A strict-correlation bound on the ground state of four electrons hopping on 10 sites of a square lattice

A finite lattice model has four spin-polarized electrons, at most one per site. The sites are A (0,0), B (1,0), C (2,0), D (3,0), E (0,1), F (1,1), G (2,1), H (3,1), J (0,2), K (1,2):

  A B C D
  E F G H
  J K

The Coulomb pair energy 36/r is rounded to w = 36, 25, 18, 16, 13, 12, 11, 10 at squared distances r² = 1, 2, 4, 5, 8, 9, 10, 13. A neutralizing background, −(2/5)Σ_j w_ij, gives the rounded site energies v = A −75, B −90, C −88, D −71, E −86, F −101, G −93, H −72, J −72, K −80. With n_i counting the particles on site i, the Hamiltonian is Ĥ = T + Σ v_i n_i + W, where W is the total repulsion and T hops with amplitude −t = −10 along the bonds AB, AE, BC, BF, CD, CG, DH, EF, EJ, FG, FK, GH, JK. E₀ is its lowest eigenvalue.

Bounds are rounded outwards (lower ones down, upper ones up). Gaps come from the printed numbers.

The pair energies are
   B  C  D  E  F  G  H  J  K
A 36 18 12 36 25 16 11 18 16
B    36 18 25 36 25 16 16 18
C       36 16 25 36 25 13 16
D          11 16 25 36 10 13
E             36 18 12 36 25
F                36 18 25 36
G                   36 16 25
H                      11 16
J                         36

Upper bounds. Without hopping, the best configuration (list of occupied sites) is BDEG, with repulsion 18 + 25 + 25 + 11 + 25 + 18 = 122 and site energy −340, so E₀ ≤ −218. A trial vector from diagonalizing 210 states gives E₀ ≤ −268.61, with ⟨n⟩ = A 0.42, B 0.45, C 0.26, D 0.52, E 0.37, F 0.45, G 0.40, H 0.35, J 0.45, K 0.32 (rounding makes them total 3.99). Gaps are relative to the 50.61 that hopping gains.

Lower bounds. For any potential u, Ĥ = (T + Σ (v_i + u_i) n_i) + (W − Σ u_i n_i). The first part describes free fermions, and is at least the sum of its lowest filled levels, which are rounded down here. The second is classical, and is at least its minimum over the 210 configurations.
1. Take u = 0. The filled levels sum to −119.37 − 102.68 − 96.04 − 89.34 = −407.43. The classical minimum is 96, at ACHJ. So E₀ ≥ −311.43 (gap 85%).
2. Take u = −v, which leaves bare hopping. The filled levels sum to −27.92 − 18.90 − 10.94 − 6.01 = −63.77. The classical minimum is 122 − 340 = −218, at BDEG. So E₀ ≥ −281.77 (gap 26%).
3. Take the mean field of the trial occupations, Σ_{j≠i} w_ij ⟨n_j⟩, rounded and shifted: u = (10, 23, 29, 0, 23, 33, 26, 9, 5, 18). The filled levels sum to −93.54 − 84.26 − 76.32 − 73.34 = −327.46. The classical minimum is 110 − 79 = 31, at CEHK. So E₀ ≥ −296.46 (gap 55%).
4. Maximize over u, which is Kohn–Sham theory with the strictly correlated functional, and round: u = (9, 22, 18, 0, 16, 35, 26, 2, 4, 14). The filled levels sum to −95.87 − 87.98 − 78.62 − 74.17 = −336.64. The classical minimum is 122 − 64 = 58, at ACFH (tied with 11 others). So E₀ ≥ −278.64 (gap 20%).

Before u is rounded, mixtures of the free ground states and of the classical minima share one density, A 0.39, B 0.46, C 0.34, D 0.50, E 0.46, F 0.42, G 0.37, H 0.38, J 0.37, K 0.31 (uncertified). The determinant of the filled levels is itself a trial state, with energy at most −265.3. The gap of 10.03 has two sources: the trial vector lies 2.30 above step 4's sum of levels and 7.73 above its classical minimum. Eight of the vector's likeliest configurations are
configuration | repulsion W | Σu | W − Σu above its minimum | probability
BDGJ | 18 + 25 + 16 + 25 + 10 + 16 = 110 | 52 | 0 | 0.047
ADFJ | 12 + 25 + 18 + 16 + 10 + 25 = 106 | 48 | 0 | 0.045
ADGJ | 12 + 16 + 18 + 25 + 10 + 16 = 97 | 39 | 0 | 0.043
BDEG | 18 + 25 + 25 + 11 + 25 + 18 = 122 | 64 | 0 | 0.035
BDFJ | 18 + 36 + 16 + 16 + 10 + 25 = 121 | 61 | 2 | 0.033
AFHJ | 25 + 11 + 18 + 18 + 25 + 11 = 108 | 50 | 0 | 0.030
BFHJ | 36 + 16 + 16 + 18 + 25 + 11 = 122 | 63 | 1 | 0.028
BDEF | 18 + 25 + 36 + 11 + 16 + 36 = 142 | 73 | 11 | 0.026

Changing the hopping, with u optimized anew and each gap relative to that hopping's gain:
t | E₀ ≥, with u = 0 | E₀ ≥, best u | E₀ ≤ | gap
1 | −276.3 | −222.78 | −219.18 | 305%
2 | −277.2 | −228.70 | −222.67 | 129%
8 | −301.2 | −265.97 | −256.36 | 25%
10 | −311.5 | −278.64 | −268.61 | 20%
20 | −369.1 | −342.18 | −331.15 | 9.7%
80 | −746.8 | −724.50 | −712.48 | 2.4%